Testing ten moments of two boson modes

The a are boson annihilation operators. Does any state have these means?
  (a) ⟨a₁⟩ = 0.55, ⟨a₁†a₁⟩ = 1.15, ⟨a₂†a₁⟩ = −0.9, ⟨a₂†a₂⟩ = 1.3, ⟨a₁†a₁²⟩ = −0.3, ⟨a₂†a₁²⟩ = 0.3, ⟨a₂†a₁³⟩ = −0.1, ⟨a₁†²a₁²⟩ = 1, ⟨a₂†a₁a₂⟩ = 1.05, ⟨a₁†a₂†a₁a₂⟩ = 0.45
  (b) ⟨a₁⟩ = 0.08, ⟨a₁†a₁⟩ = 0.2, ⟨a₂†a₁⟩ = 0, ⟨a₂†a₂⟩ = 0.36, ⟨a₁†a₁²⟩ = 0, ⟨a₂†a₁²⟩ = 0.16, ⟨a₂†a₁³⟩ = 0, ⟨a₁†²a₁²⟩ = 0.16, ⟨a₂†a₁a₂⟩ = 0.08, ⟨a₁†a₂†a₁a₂⟩ = 0.04
  (c) ⟨a₁⟩ = 0.35, ⟨a₁†a₁⟩ = 0.15, ⟨a₂†a₁⟩ = 0.5, ⟨a₂†a₂⟩ = 0.3, ⟨a₁†a₁²⟩ = 0, ⟨a₂†a₁²⟩ = −0.1, ⟨a₂†a₁³⟩ = −0.2, ⟨a₁†²a₁²⟩ = 0.1, ⟨a₂†a₁a₂⟩ = 0.15, ⟨a₁†a₂†a₁a₂⟩ = 0.05
  (d) ⟨a₁⟩ = −0.9, ⟨a₁†a₁⟩ = 0.4, ⟨a₂†a₁⟩ = 0.2, ⟨a₂†a₂⟩ = 0.75, ⟨a₁†a₁²⟩ = 0, ⟨a₂†a₁²⟩ = 0.4, ⟨a₂†a₁³⟩ = 0.1, ⟨a₁†²a₁²⟩ = 0.1, ⟨a₂†a₁a₂⟩ = 0.7, ⟨a₁†a₂†a₁a₂⟩ = 0.1

(a) For A = x₁·a₁† + x₂·a₂† + x₃·a₁†² + x₄·a₂†a₁ with real x, every state has ⟨A†A⟩ = xᵀMx ≥ 0. Here Mᵢⱼ is the real part of ⟨Oᵢ†Oⱼ⟩, for the operators O in A. The given means are real, so the adjoint of each operator has the same mean:
  M₁₁ = 1 + ⟨a₁†a₁⟩; M₁₂ = ⟨a₂†a₁⟩; M₁₃ = 2⟨a₁⟩ + ⟨a₁†a₁²⟩; M₁₄ = ⟨a₂†a₁²⟩
  M₂₂ = 1 + ⟨a₂†a₂⟩; M₂₃ = ⟨a₂†a₁²⟩; M₂₄ = ⟨a₁⟩ + ⟨a₂†a₁a₂⟩
  M₃₃ = 2 + 4⟨a₁†a₁⟩ + ⟨a₁†²a₁²⟩; M₃₄ = ⟨a₂†a₁³⟩
  M₄₄ = ⟨a₁†a₁⟩ + ⟨a₁†a₂†a₁a₂⟩
With the given numbers, M = [[2.15, −0.9, 0.8, 0.3], [−0.9, 2.3, 0.3, 1.6], [0.8, 0.3, 7.6, −0.1], [0.3, 1.6, −0.1, 1.6]]. No principal 2 × 2 minor is negative. Completing squares,
  20xᵀMx = (1/8)(3x₁ + 16x₂ − x₃ + 16x₄)² + (2/7)(−12x₁ + 7x₂ + 4x₃)² + (1/2296)(41x₁ + 1685x₃)² − (44661/41)x₃².

The squared forms are independent, so a negative coefficient makes xᵀMx negative for some x, and no state has these means. For example, A = 3a₁† + 5a₂† − 5a₂†a₁ − a₁†² demands 36 − 62⟨a₁⟩ + 30⟨a₂†a₁⟩ + 38⟨a₁†a₁⟩ + 25⟨a₂†a₂⟩ − 50⟨a₂†a₁a₂⟩ − 40⟨a₂†a₁²⟩ − 6⟨a₁†a₁²⟩ + 10⟨a₂†a₁³⟩ + 25⟨a₁†a₂†a₁a₂⟩ + ⟨a₁†²a₁²⟩ ≥ 0, but 36 − 62·0.55 + 30·(−0.9) + 38·1.15 + 25·1.3 − 50·1.05 − 40·0.3 − 6·(−0.3) + 10·(−0.1) + 25·0.45 + 1 = −0.35.

(b) With the given numbers, M = [[1.2, 0, 0.16, 0.16], [0, 1.36, 0.16, 0.16], [0.16, 0.16, 2.96, 0], [0.16, 0.16, 0, 0.24]]. Completing squares,
  25xᵀMx = (2/3)(2x₁ + 2x₂ + 3x₄)² + (2/37)(2x₁ + 2x₂ + 37x₃)² + (10/33411)(301x₁ − 32x₂)² + (9274/301)x₂².

No square has a negative coefficient, which proves nothing by itself. But the means are those of (4 + 2a₂† + a₁†a₂† + a₁†² − a₂†²)|0⟩, of squared norm 25.

(c) With the given numbers, M = [[1.15, 0.5, 0.7, −0.1], [0.5, 1.3, −0.1, 0.5], [0.7, −0.1, 2.7, −0.2], [−0.1, 0.5, −0.2, 0.2]]. Completing squares,
  20xᵀMx = (−x₁ + 5x₂ − 2x₃ + 2x₄)² + (15x₁ + x₂ + 8x₃)² − (2/7)(54x₁ + 7x₃)² + (4411/7)x₁².

No state has these means: A = a₁† − a₂† + 2a₂†a₁ demands 2 − 4⟨a₁⟩ − 2⟨a₂†a₁⟩ + 5⟨a₁†a₁⟩ + ⟨a₂†a₂⟩ − 4⟨a₂†a₁a₂⟩ + 4⟨a₂†a₁²⟩ + 4⟨a₁†a₂†a₁a₂⟩ ≥ 0, but 2 − 4·0.35 − 2·0.5 + 5·0.15 + 0.3 − 4·0.15 + 4·(−0.1) + 4·0.05 = −0.15.

(d) With the given numbers, M = [[1.4, 0.2, −1.8, 0.4], [0.2, 1.75, 0.4, −0.2], [−1.8, 0.4, 3.7, 0.1], [0.4, −0.2, 0.1, 0.5]]. Completing squares,
  20xᵀMx = (2/5)(4x₁ − 2x₂ + x₃ + 5x₄)² + (4/135)(27x₁ + 9x₂ − 47x₃)² + (4/1485)(144x₂ + 55x₃)² − (1367/55)x₂².

No state has these means: A = 2a₁† − a₂† − 2a₂†a₁ + a₁†² demands 7 + 12⟨a₁⟩ − 4⟨a₂†a₁⟩ + 12⟨a₁†a₁⟩ + ⟨a₂†a₂⟩ + 4⟨a₂†a₁a₂⟩ − 10⟨a₂†a₁²⟩ + 4⟨a₁†a₁²⟩ − 4⟨a₂†a₁³⟩ + 4⟨a₁†a₂†a₁a₂⟩ + ⟨a₁†²a₁²⟩ ≥ 0, but 7 + 12·(−0.9) − 4·0.2 + 12·0.4 + 0.75 + 4·0.7 − 10·0.4 − 4·0.1 + 4·0.1 + 0.1 = −0.15.